Raising a lower bound a few operators at a time: 10 electrons in 6 orbitals of the nitrite ion with its O1–N–O3 angle at 180°

The nitrite ion (NO₂⁻, SMILES O=N[O-], with its heavy atoms numbered from the left), with its O1–N–O3 angle set to 180°. It lies along y. Bond lengths in Å: O1–N, N–O3 1.27. We keep 10 electrons in 6 atom-centred combinations of RHF/cc-pVDZ orbitals, and freeze the other 14. They are 1 = s(O1), 2 = px(O1), 3 = px(N), 4 = px(O3), 5 = pz(O1), 6 = pz(O3).

Let a_p and b_p remove an up and a down electron from orbital p, and E_pq = a_p†a_q + b_p†b_q. Then H = Σ h_pq E_pq + ½ Σ (pq|rs) (E_pq E_rs − δ_qr E_ps) is defined by these rounded integrals, with h_pq = h_qp and (pq|rs) = (qp|rs) = (rs|pq). Any others are set to zero. That can drop small repulsion integrals, apart from their mean field, which we add to h. With that and the rounding, this H is only a model of the active space. Energies are in millihartree.
h11 = −4935, h22 = −4460, h33 = −3361, h44 = −3498, h55 = −4478, h66 = −3495, h23 = −66, h24 = −30, h34 = −72, h56 = 2
(11|11) = 842, (11|22) = 738, (11|33) = 328, (11|44) = 191, (11|55) = 749, (11|66) = 189, (22|22) = 779, (22|33) = 372, (22|44) = 206, (22|55) = 708, (22|66) = 203, (33|33) = 750, (33|44) = 372, (33|55) = 360, (33|66) = 360, (44|44) = 779, (44|55) = 203, (44|66) = 708, (55|55) = 795, (55|66) = 201, (66|66) = 795
(12|12) = 133, (13|13) = 2, (15|15) = 137, (23|23) = 6, (25|25) = 39, (34|34) = 6, (46|46) = 39
(11|23) = −16, (11|24) = 9, (11|34) = −9, (11|56) = 5, (22|23) = −9, (22|24) = 8, (22|34) = −10, (22|56) = 2, (33|23) = −14, (33|24) = −2, (33|34) = −14, (33|56) = −4, (44|23) = −10, (44|24) = 8, (44|34) = −9, (44|56) = 2, (55|23) = −8, (55|24) = 7, (55|34) = −10, (55|56) = 3, (66|23) = −10, (66|24) = 7, (66|34) = −8, (66|56) = 3
(12|13) = −9, (12|14) = 3, (15|16) = 2

E₀ is the lowest energy of this finite-basis H for 10 electrons with total spin 0. ⟨H⟩ is linear in the moments γ_pq = ⟨E_pq⟩ and Γ(pq|rs) = ⟨E_pq E_rs⟩ − δ_qr γ_ps, the spin-free one- and two-electron reduced density matrices (RDMs). As H is real, we can take the state to be real, with γ_pq = γ_qp and Γ(pq|rs) = Γ(rs|pq) = Γ(qp|sr). Minimizing ⟨H⟩ over all values of the moments that meet a chosen set of necessary conditions is a semidefinite program, and gives a lower bound (the variational 2-RDM method, or bootstrap).

Our operators are the excitations E_pq, the triplet excitations M_pq = √6 b_p†a_q, the singlet pairs S_pq = b_q a_p + b_p a_q, the triplet pairs T_pq = √6 a_q a_p, the hole pairs S† and T†, and c_p = √2 a_p and c†. The square roots only clear fractions. Averaging a state over all directions of its spin leaves γ and Γ unchanged, so we always do so, for trial states too. Then γ and Γ determine the averages of our operators' products. Normal ordering gives
⟨E_pq†E_rs⟩ = δ_pr γ_qs + Γ(qp|rs)
⟨M_pq†M_rs⟩ = 3δ_pr γ_qs − Γ(qp|rs) − 2Γ(qs|rp)
⟨S_pq†S_rs⟩ = Γ(pr|qs) + Γ(ps|qr)
⟨T_pq†T_rs⟩ = Γ(pr|qs) − Γ(ps|qr)
For holes, add 2δ_pq w_rs + 2δ_rs w_pq − δ_ps w_rq − δ_rq w_ps to each Γ(pq|rs), where w = δ − γ.

The N-representability conditions that we impose are:
- Sum rules, two for the number of electrons and one for the total spin: Σ γ_pp = 10, Σ_r Γ(pq|rr) = 9γ_pq and Σ_r Γ(pr|rq) = −3γ_pq.
- Box bounds: 0 ≤ γ_pp ≤ 2, 0 ≤ Γ(pp|qq) ≤ 4, and any other γ is within ±1 and Γ within ±2.
- ⟨A†A⟩ ≥ 0 for each single operator A above.
- The square O†O has ⟨O†O⟩ ≥ 0 for every real combination O of the operators in a chosen basis, so that their moment matrix ⟨A†B⟩ is positive semidefinite. It has a block for each type of operator, and the constant 1 counts as type E. Complete blocks give the P (S, T), Q (S†, T†) and G (E, M) conditions. With only two holes, Q alone would already be exact.

This H is small enough to diagonalize, so we do that first. To make a trial state, we take the main kets of the exact lowest state, and optimize and round their amplitudes. This trial state, which we don't normalize, gives an upper bound. In its kets, pq creates the singlet pair a_p†b_q† + a_q†b_p†, and pp creates a_p†b_p†.
ψ = 200|11 22 44 55 66⟩ + 132|11 22 34 55 66⟩ + 131|11 23 44 55 66⟩ − 73|11 24 33 55 66⟩ + 38|11 22 33 55 66⟩ + 37|11 33 44 55 66⟩ − 3|22 33 44 55 66⟩
Its energy is U ≈ −22458.193, and its correlation energy, counted from the determinant of its most occupied natural orbitals, is 25. The orbitals hold 2.00, 1.61, 0.78, 1.61, 2.00 and 2.00 electrons. By the gap we mean U minus the lower bound, and by a gain or loss a rise or fall of the lower bound. We also solve with complete blocks beforehand, and use that bound and E₀ to judge our progress and decide when to stop.

We start from an empty basis, and add 32 operators by a quick search that, after each solve, takes the candidate with the highest estimated gain per operator. That gives this basis:
Block E: E24, E32, E33, E34, E46, E52, E53, E54, E62, E64
Block M: M12, M13, M14, M52, M53, M62, M63
Block S: S33, S44
Block S†: S11†, S22†, S23†, S24†, S33†, S34†, S55†, S56†
Block T†: T26†, T36†
Block c†: c2†, c3†, c4†
The bound is then −22530.4.

At each step we look for single operators or small groups that would rule out the current minimizer, and shortlist them, mainly by cheap estimates that use ψ. We try each candidate by solving again, and keep the one that raises the bound most per operator. Those that we show or work through are picked afterwards: the winner, and a sample that favours large gains and violations. Choices are made before rounding, and ties or very near ties are broken arbitrarily. Gains, losses and computed bounds follow from the rounded gaps, so a very small gain or loss shows as zero. Moments, matrix entries, weights and other diagnostics are each rounded from unrounded values, so they can disagree in the last digits, or show as zero when small. Numbers are computed in floating point unless they are called proved. Proved bounds are rounded outwards, and the windows between them come from the printed numbers, as do percentages. By the minimizer we mean the optimal moments, taken near their analytic centre if they aren't unique.

The dual solution is a certificate: it writes ⟨H⟩ as the bound plus nonnegative terms, such as weighted squares. A term's slack is its value in ψ, so the slacks add up to the gap and show where the bound, or ψ, falls short. In a tight certificate, an operator's square can therefore have a large weight only if the operator nearly annihilates ψ. A certificate's split into squares isn't unique, so squares that we quote in different places can come from different splits. In tables, O combines the new operators, and perhaps some already in the basis, so that its square has a negative average at the minimizer.

Step 1. The gap is 72.2. We try 29 candidates, and show 9.
Slack in each block or other part of the certificate, leaving out any that rounds to zero: box bounds 39, single operators 7, E 10, S 4, S† 7, c† 5.
Terms with most slack, taking at most one from each block: 8.8(2 + Γ(11|56)) has 18; the square of E33 − 0.56 E32 − 0.48 E34 + 0.18 E24 with weight 80 has 8.
The off-diagonal moments that lower the minimizer's energy most, relative to ψ, are Γ(34|44) = 2 (0.59 in ψ; coefficient −18 in ⟨H⟩, counting every term with this moment), Γ(11|56) = −2 (0.00 in ψ; coefficient 10 in ⟨H⟩) and Γ(24|55) = −2 (−0.74 in ψ; coefficient 14 in ⟨H⟩).
add | O | ⟨O†O⟩ | in ψ | gain
E55 | E24 + 0.5 E55 | −0.57 | 0.73 | 2.0
E65 | E65 + 0.6 E33 | −0.71 | 0.36 | 0.4
E66 | E24 + 0.7 E34 + 0.6 E66 | −2.5 | 1.7 | 8.4
M54 | M52 − M54 | −4.5 | 0 | 3.7
M64 | M63 − M64 | −12 | 0 | 5.6
S34 | S34 − 0.9 S44 | −4.2 | 0.85 | 5.3
S44† | S24† − S44† | −6.2 | 0.04 | 8.7
S66† | S56† + S66† | −1.2 | 0 | 0.3
T25† | T25† − T26† | −4.5 | 0 | 5.6
We keep S44†, which puts a singlet pair into px(O3).

Step 2. The gap is 63.5. We try 30 candidates, and show 9.
The minimizer has Γ(23|42) = −1.57 (−0.82 in ψ; coefficient 0 in ⟨H⟩), γ22 = 1.62, Γ(23|32) = −0.20 and Γ(24|42) = −1.11. For O = E42 + 0.8 E32,
⟨O†O⟩ = [γ22 + Γ(24|42)] + 0.64[γ22 + Γ(23|32)] + 1.6Γ(23|42) = 0.51 + 0.91 − 2.51 = −1.09, against 0.12 in ψ.
Adding E42 gains 3.1.
Other candidates:
add | O | ⟨O†O⟩ | in ψ | gain
E23 | E24 + 0.9 E23 | −0.56 | 0.74 | 4.2
E63 | E53 − E63 | −3.9 | 0 | 2.2
M46 | M53 + 0.7 M62 − 0.4 M46 | −0.31 | 0.19 | 0.1
M54, M64 | M54 − M64 | −7.8 | 0 | 12.9
M64 | M63 − M64 | −4.5 | 0 | 4.5
S34 | S33 − S34 + 0.6 S44 | −0.57 | 0.22 | 7.2
T25† | T25† − T26† | −4.5 | 0 | 5.6
T46† | T36† + T46† | −7.6 | 0 | 2.5
We keep S34, which takes a singlet pair from px(N) and px(O3).

Step 3. The gap is 56.3. We try 29 candidates, and show 9.
The minimizer has Γ(34|66) = −1.11 (1.34 in ψ; coefficient −16 in ⟨H⟩) and Γ(36|64) = 1.56 (−0.67 in ψ; coefficient 0 in ⟨H⟩). For A = T36† and B = T46†,
⟨A†A⟩ = 6 − 3γ33 − 3γ66 + Γ(33|66) − Γ(36|63) = 0
⟨A†B⟩ = −3γ34 + Γ(34|66) − Γ(36|64) = −4.58, ⟨B†B⟩ = 6 − 3γ44 − 3γ66 + Γ(44|66) − Γ(46|64) = 0
So O = A + B has ⟨O†O⟩ = −9.2, against 0 in ψ.
Adding T46† gains 3.0.
Other candidates:
add | O | ⟨O†O⟩ | in ψ | gain
1 | E33 − 0.5 E32 − 0.4 E34 − 0.24 | −0.018 | 0.075 | 1.0
E22, E66 | E22 − E34 − 0.8 E66 | −4.1 | 1.5 | 6.9
E42 | E42 + 0.7 E32 | −1.2 | 0.06 | 4.1
E63 | E63 − E64 | −4.3 | 0 | 2.7
M54, M64 | M54 − M64 | −7.8 | 0 | 12.7
M64 | M63 − M64 | −4.9 | 0 | 4.8
S23 | S33 − 0.6 S34 − 0.4 S23 + 0.2 S44 | −0.12 | 0.023 | 6.7
T25† | T25† − T26† | −4.5 | 0 | 5.4
We keep S23, which takes a singlet pair from px(O1) and px(N).

Step 4. The gap is 49.6. We try 29 candidates, and show 6.
Slack by part: box bounds 33, E 5, S 1, S† 6, c† 5.
Terms with most slack: 8.8(2 + Γ(11|56)) has 18; the square of S22† + 0.53 S23† + 0.51 S44† + 0.42 S33† + … with weight 79 has 6; 2.8(2 + Γ(44|56)) has 6.
Off the diagonal, the energy is lowered most by Γ(11|56) = −2 (0.00 in ψ; coefficient 10 in ⟨H⟩), Γ(22|34) = 2 (1.18 in ψ; coefficient −20 in ⟨H⟩) and Γ(34|55) = 2 (1.34 in ψ; coefficient −20 in ⟨H⟩).
The minimizer has Γ(34|66) = −1.04 (1.34 in ψ; coefficient −16 in ⟨H⟩) and Γ(36|64) = 1.55 (−0.67 in ψ; coefficient 0 in ⟨H⟩). For A = T36† and B = T46†,
⟨A†A⟩ = 6 − 3γ33 − 3γ66 + Γ(33|66) − Γ(36|63) = 0
⟨A†B⟩ = −3γ34 + Γ(34|66) − Γ(36|64) = −4.51, ⟨B†B⟩ = 6 − 3γ44 − 3γ66 + Γ(44|66) − Γ(46|64) = 0
So O = A + B has ⟨O†O⟩ = −9.0, against 0 in ψ.
Adding T46† gains 3.0.
Other candidates:
add | O | ⟨O†O⟩ | in ψ | gain
E42 | E42 + 0.7 E32 | −1.2 | 0.06 | 4.5
E44 | E33 − 0.5 E32 − 0.5 E34 − 0.2 E44 | −0.046 | 0.13 | 1.1
E56 | E56 + 0.6 E33 | −0.72 | 0.36 | 0.5
E63 | E63 − E64 | −4.3 | 0 | 2.7
S22 | S23 − 0.9 S33 − 0.5 S22 | −0.27 | 0.13 | 6.6
We keep S22, which takes a singlet pair from px(O1).

Step 5. The gap is 43.0. We try 30 candidates, and show 7.
The minimizer has Γ(11|34) = 1.99 (1.34 in ψ; coefficient −18 in ⟨H⟩). For A = E24, B = E34, C = E11 and D = E32,
⟨A†A⟩ = γ44 + Γ(24|42) = 0.432
⟨A†B⟩ = Γ(24|43) = −0.757, ⟨B†B⟩ = γ44 + Γ(34|43) = 1.475
⟨A†C⟩ = Γ(11|24) = −0.762, ⟨B†C⟩ = Γ(11|34) = 1.994, ⟨C†C⟩ = γ11 + Γ(11|11) = 4.00
⟨A†D⟩ = Γ(23|24) = −0.070, ⟨B†D⟩ = γ24 + Γ(23|34) = 0.234, ⟨C†D⟩ = Γ(11|23) = 1.34, ⟨D†D⟩ = γ22 + Γ(23|32) = 1.46
So O = A + 0.9B − 0.3C + 0.2D has ⟨O†O⟩ = −0.042, against 0.27 in ψ.
Adding E11 gains 0.5.
Other candidates:
add | O | ⟨O†O⟩ | in ψ | gain
E56 | E56 + 0.6 E33 | −0.68 | 0.36 | 0.4
E63 | E63 − E64 | −4.1 | 0 | 2.6
M64 | M63 − M64 | −4.4 | 0 | 4.3
S24 | S24 − 0.8 S23 − 0.7 S34 + 0.6 S22 + 0.6 S44 | −0.23 | 0.059 | 5.9
T25† | T25† − T26† | −4.4 | 0 | 5.0
T46† | T36† + T46† | −8.6 | 0 | 2.9
We keep S24, which takes a singlet pair from px(O1) and px(O3).

Step 6. The gap is 37.1. We try 29 candidates, and show 10.
Terms with most slack: 8.8(2 + Γ(11|56)) has 18; 2.8(2 + Γ(44|56)) has 6.
Off the diagonal, the energy is lowered most by Γ(11|56) = −2 (0.00 in ψ; coefficient 10 in ⟨H⟩), Γ(22|34) = 2 (1.18 in ψ; coefficient −20 in ⟨H⟩), Γ(34|55) = 2 (1.34 in ψ; coefficient −20 in ⟨H⟩) and Γ(11|34) = 1.99 (1.34 in ψ; coefficient −18 in ⟨H⟩).
The minimizer has Γ(36|64) = 1.52 (−0.67 in ψ; coefficient 0 in ⟨H⟩), γ66 = 1.99, Γ(36|63) = −0.80 and Γ(46|64) = −1.60. For O = E46 − 0.8 E36,
⟨O†O⟩ = [γ66 + Γ(46|64)] + 0.64[γ66 + Γ(36|63)] − 1.6Γ(36|64) = 0.39 + 0.76 − 2.43 = −1.28, against 2.2 in ψ.
Adding E36 gains 0.9.
Other candidates:
add | O | ⟨O†O⟩ | in ψ | gain
E63 | E63 − E64 | −4.3 | 0 | 2.7
E66 | E33 − 0.7 E34 − 0.5 E66 | −0.74 | 0.84 | 3.4
M54 | M53 + M54 | −2.7 | 0 | 2.7
M54, M64 | M54 − M64 | −7.9 | 0 | 11.8
M64 | M63 − M64 | −4.4 | 0 | 4.4
S45†, S46† | S45† + S46† | −2.5 | 0 | 3.9
S66† | S56† + S66† | −1.0 | 0 | 1.8
T25† | T25† − T26† | −4.5 | 0 | 5.4
T46† | T36† + T46† | −8.8 | 0 | 2.9
We keep M54 and M64. Since M54 puts an electron into the nearly full pz(O1), it nearly annihilates ψ, and its square averages to about 0 there. The new certificate has M54 in the square of M54 − 0.73 M52 − 0.37 M53 − 0.26 M64, with weight 2.7, and its cross terms with M54 supply 2.8 of the coefficient 4 of Γ(44|56) in ⟨H⟩.

Step 7. The gap is 25.32. We try 30 candidates, and show 7.
Terms with most slack: 8.8(2 + Γ(11|56)) has 18.
Off the diagonal, the energy is lowered most by Γ(11|56) = −2 (0.00 in ψ; coefficient 10 in ⟨H⟩), Γ(11|34) = 2 (1.34 in ψ; coefficient −18 in ⟨H⟩) and Γ(56|66) = −1.67 (0.00 in ψ; coefficient 6 in ⟨H⟩).
The minimizer has Γ(56|66) = −1.67 (0.00 in ψ; coefficient 6 in ⟨H⟩), γ55 = 1.99, γ56 = −0.59, γ66 = 1.99, Γ(55|66) = 3.97, Γ(56|65) = −1.97 and Γ(66|66) = 1.98. For O = S56† + S66†,
⟨O†O⟩ = [2 − γ55 − γ66 + Γ(55|66) + Γ(56|65)] + [4 − 4γ66 + 2Γ(66|66)] + 2[2Γ(56|66) − 2γ56] = 0.02 + 0.00 − 4.32 = −4.30, against 0 in ψ.
Adding S66† gains 2.93.
Other candidates:
add | O | ⟨O†O⟩ | in ψ | gain
E11, E56 | E56 + 0.4 E11 | −0.94 | 0.64 | 17.19
E63 | E53 − E63 | −4.0 | 0 | 1.83
M51, M61 | M51 − M61 | −3.9 | 0 | 8.69
M56, M66 | M56 − M66 | −10 | 0 | 0.84
T25† | T25† − T26† | −3.5 | 0 | 1.83
c5†, c6† | c5† − c6† | −1.1 | 0 | 1.74
We keep E11 and E56.

If a square averages to −v at the minimizer, forcing it up to zero should raise the bound by about kv²/2, where k is its stiffness. A new operator often gains more than that, since it allows other squares too. One extra solve gives the stiffness of every square: 1/k = gᵀ(∇²Φ)⁻¹g, where g is the gradient of that average with respect to the independent moments, and Φ = −μ Σ log det is the interior-point solver's barrier, summed over the blocks and scalar inequalities, at the central path's point with μ = gap/200. These estimates can be a poor guide, so we leave them out at steps where box bounds account for much of the gap, and out of a step's table, or its set of worked examples, if that has an estimate far above the gap.

Step 8. The gap is 8.13. We try 30 candidates, and show 10.
Off the diagonal, the energy is lowered most by Γ(56|66) = −1.29 (0.00 in ψ; coefficient 6 in ⟨H⟩), Γ(11|34) = 1.64 (1.34 in ψ; coefficient −18 in ⟨H⟩) and Γ(46|46) = −0.08 (0.00 in ψ; coefficient 39 in ⟨H⟩).
The minimizer has Γ(56|66) = −1.29 (0.00 in ψ; coefficient 6 in ⟨H⟩). For A = M56 and B = M66,
⟨A†A⟩ = 3γ66 − 2Γ(55|66) − Γ(56|65) = 0.00
⟨A†B⟩ = −3Γ(56|66) = 3.88, ⟨B†B⟩ = 3γ66 − 3Γ(66|66) = 0.05
So O = A − B has ⟨O†O⟩ = −7.7, against 0 in ψ.
Adding M56 and M66 would give the enlarged matrix the lowest eigenvalue −3.9, whose eigenvector's square has stiffness 3.2, which suggests a gain of 24, except that a gain can't exceed the gap. They gain 1.62, though neither helps alone.
Other candidates:
add | O | ⟨O†O⟩ | in ψ | gain
E23 | E56 − 0.8 E23 + 0.6 E11 − 0.6 E33 | −0.19 | 0.054 | 0.35
E43 | E43 − 0.6 E11 + 0.5 E34 | −0.34 | 0.21 | 0.45
E66 | E56 + 0.7 E66 − 0.6 E11 | −1.5 | 0.04 | 1.87
M11, M56 | M11 + M56 | −7.5 | 0 | 1.57
M11, M65 | M11 + M65 | −7.5 | 0 | 1.57
M46 | M53 − 0.8 M64 + 0.4 M46 | −0.17 | 0.19 | 0.19
S66† | S56† + S66† | −4.3 | 0 | 4.22
T15†, T16† | T15† + T16† | −3.3 | 0 | 1.82
T25† | T25† − T26† | −1.1 | 0 | 1.88
We keep S66†, which puts a singlet pair into pz(O3). Since S66† puts an electron into the nearly full pz(O3), it nearly annihilates ψ, and its square averages to about 0 there. The new certificate has S66† in the square of S66† + 0.06 S44† + …, with weight 172, and its cross terms with S66† supply all of the coefficient 39 of Γ(46|46) in ⟨H⟩.

Step 9. The gap is 3.91. We try 30 candidates, and show 9.
Terms with most slack: the square of E56 − 0.37 E34 − 0.34 E24 + 0.14 E11 + … with weight 27 has 1.5; the square of c3† + 0.9 c4† + 0.89 c2† with weight 24 has 1.3.
The minimizer has Γ(11|56) = −0.19 (0.00 in ψ; coefficient 10 in ⟨H⟩). For A = E56, B = E11, C = E22 and D = E32,
⟨A†A⟩ = γ66 + Γ(56|65) = 0.02
⟨A†B⟩ = Γ(11|56) = −0.19, ⟨B†B⟩ = γ11 + Γ(11|11) = 4.00
⟨A†C⟩ = Γ(22|56) = −0.02, ⟨B†C⟩ = Γ(11|22) = 3.21, ⟨C†C⟩ = γ22 + Γ(22|22) = 2.84
⟨A†D⟩ = Γ(23|56) = −0.01, ⟨B†D⟩ = Γ(11|23) = 1.34, ⟨C†D⟩ = Γ(22|23) = 0.59, ⟨D†D⟩ = γ22 + Γ(23|32) = 1.49
So O = A + 0.7B − 0.7C − 0.3D has ⟨O†O⟩ = −0.19, against 0.025 in ψ.
Adding E22 would give eigenvalue −0.15 and stiffness 130, so we expect 1.5. It gains 1.70.
Other candidates:
add | lowest eigenvector of the enlarged matrix | eigenvalue −v | eigenvector's square in ψ | k | kv²/2 | gain
1 | 0.4 E34 − 0.4 E11 + 0.4 E24 + 0.6 + … | −0.10 | 0.028 | 220 | 1.1 | 1.97
E55 | 0.5 E11 − 0.5 E55 − 0.4 E34 − 0.4 E24 + … | −0.17 | 0.024 | 90 | 1.3 | 1.87
E63 | 0.7 E63 − 0.7 E64 − 0.06 E53 + … | −0.58 | <0.001 | 3.4 | 0.57 | 0.60
E66 | 0.5 E11 − 0.5 E66 − 0.5 E34 − 0.4 E24 + … | −0.30 | 0.037 | 17 | 0.77 | 1.98
M36 | 0.8 M53 − 0.5 M52 − 0.4 M54 + 0.08 M36 + … | −0.026 | 0.026 | 2.3 | <0.01 | 0.00
M51, M61 | 0.7 M51 − 0.7 M61 | −0.24 | 0 | 47 | 1.4 | 0.93
T46† | 0.7 T36† + 0.7 T46† + … | −0.89 | 0 | 1.5 | 0.59 | 0.49
c5†, c6† | 0.7 c5† − 0.7 c6† | −0.025 | 0 | 4400 | 1.4 | 0.75
We keep E66, which counts the electrons in pz(O3). To see why E11 and E66 go together, note that E11|11 22 44 55 66⟩ = E66|11 22 44 55 66⟩. So this ket of ψ is annihilated by E11 − E66. Its square averages to less than 0.001 in ψ, against 4.0 for E11 alone. The new certificate has E66 in the square of E66 − E11 − 0.28 E56 + 0.2 E24 + …, with weight 20, and its cross terms with E66 supply 8.1 of the coefficient 14 of Γ(24|66) in ⟨H⟩.

Step 10. The gap is 1.934. We try 32 candidates, and show 10.
Terms with most slack: the square of c3† + 0.9 c2† + 0.9 c4† with weight 18 has 0.99; the square of S33 − 0.74 S34 − 0.7 S23 + 0.29 S24 + … with weight 65 has 0.43; the square of S11† + 0.62 S23† + 0.58 S33† + 0.55 S44† + … with weight 78 has 0.24.
Off the diagonal, the energy is lowered most by γ24 = −0.351 (−0.371 in ψ; coefficient −60 in ⟨H⟩), γ23 = 0.668 (0.663 in ψ; coefficient −132 in ⟨H⟩), Γ(12|41) = 0.32 (0.37 in ψ; coefficient 6 in ⟨H⟩) and Γ(23|44) = 1.183 (1.170 in ψ; coefficient −20 in ⟨H⟩).
The minimizer has Γ(35|63) = 0.073 (0.00 in ψ; coefficient 0 in ⟨H⟩), γ33 = 0.801, Γ(35|53) = −0.79 and Γ(36|63) = −0.79. For O = E53 − E63,
⟨O†O⟩ = [γ33 + Γ(35|53)] + [γ33 + Γ(36|63)] − 2Γ(35|63) = 0.011 + 0.011 − 0.146 = −0.124, against 0 in ψ.
Adding E63 would give eigenvalue −0.080 and stiffness 10, so we expect 0.032. It gains 0.432.
Other candidates:
add | eigenvector | −v | in ψ | k | kv²/2 | gain
E43 | 0.6 E66 − 0.5 E43 − 0.5 E56 − 0.4 E33 + … | −0.017 | 0.0026 | 0.11 | <0.001 | 0.299
M11, M56 | 0.7 M11 − 0.7 M56 | −0.068 | 0 | 42 | 0.10 | 0.089
M46 | 0.8 M53 − 0.5 M52 − 0.2 M54 − 0.2 M46 + … | −0.032 | 0.032 | 16 | 0.008 | 0.019
S56 | 0.7 S33 − 0.5 S34 − 0.5 S23 − 0.09 S56 + … | −0.018 | 0.021 | 64 | 0.010 | 0.018
S26†, S46† | 0.7 S26† + 0.7 S46† | −0.013 | 0 | 4200 | 0.35 | 0.326
S35†, S36† | 0.7 S35† − 0.7 S36† | −0.049 | 0 | 180 | 0.22 | 0.140
S36†, S46† | 0.7 S36† + 0.7 S46† | −0.031 | 0 | 800 | 0.38 | 0.297
T35† | 0.7 T35† + 0.7 T36† + … | −0.073 | 0 | 2.2 | 0.006 | 0.089
T46† | 0.7 T46† − 0.7 T36† + 0.03 T26† | −0.056 | 0 | 230 | 0.36 | 0.395
We keep E63, which moves an electron from px(N) to pz(O3).

Steps 11 and 12, showing only what we keep:
step | gap | add | O | ⟨O†O⟩ | in ψ | gain
11 | 1.502 | M22, M32 | M22 + 0.6 M32 | −0.028 | 0.0078 | 0.671
12 | 0.831 | M24, M34, M42, M44 | M34 + 0.9 M44 + 0.7 M42 + 0.6 M24 + 0.5 M32 | −0.073 | 0.0038 | 0.789

With 18 operators added, the bound is −22458.235 and the gap is 0.042. We stop here, because little is left to gain in this way.

To judge what completing one block would gain, we can add up kv²/2 over the negative eigenvectors that it would have at the last minimizer:
block | lowest eigenvalue | Σ kv²/2 | gain
E | −0.0017 | 0.029 | 0.013
M | −0.0042 | 0.070 | 0.013
S | 0.0012 | 0 | 0.000
S† | −0.00057 | 0.012 | 0.013
T | 0.060 | 0 | 0.000
T† | −0.0044 | 0.010 | 0.011
Completing every block, which gives all of P, Q and G, would leave a gap of 0.029. Adding the T1 and T2 conditions as well, ⟨O†O + OO†⟩ ≥ 0 for every cubic O, would leave 0.029.

The sum-of-squares certificate for the conditions that we chose, rounded to rational numbers and verified in exact arithmetic, proves E₀ ≥ −22458.236. These are some of its main squares:
weight | operator | slack
569 | S11† + 0.06 S55† + 0.06 S22† + … | 0.006
280 | S44† + 0.24 S34† + 0.08 S23† + 0.03 S66† + … | 0.002
269 | S22† + 0.27 S23† + 0.14 S24† + 0.11 S34† + … | 0.002
71 | M44 + 0.62 M34 + 0.25 M42 − 0.19 M22 + … | 0.001
54 | M22 + 0.79 M32 + 0.48 M24 + 0.32 M34 + … | 0.0003
26 | E56 − 0.22 E66 + 0.21 E11 + … | 0.0005
Note that S44†|11 22 33 55 66⟩ = −S34†|11 22 34 55 66⟩. These kets have amplitudes 38 and 132 in ψ, so they cancel in S44† + 0.29 S34†. Its square averages to less than 0.00001 in ψ, against 0.047 for S44† alone.

With the trial state, we have proved −22458.236 ≤ E₀ ≤ −22458.193, a window of 0.043, or 0.17% of ψ's correlation energy. Our earlier diagonalization gave E₀ ≈ −22458.222, so the lower bound is off by 0.014 and the upper by 0.029.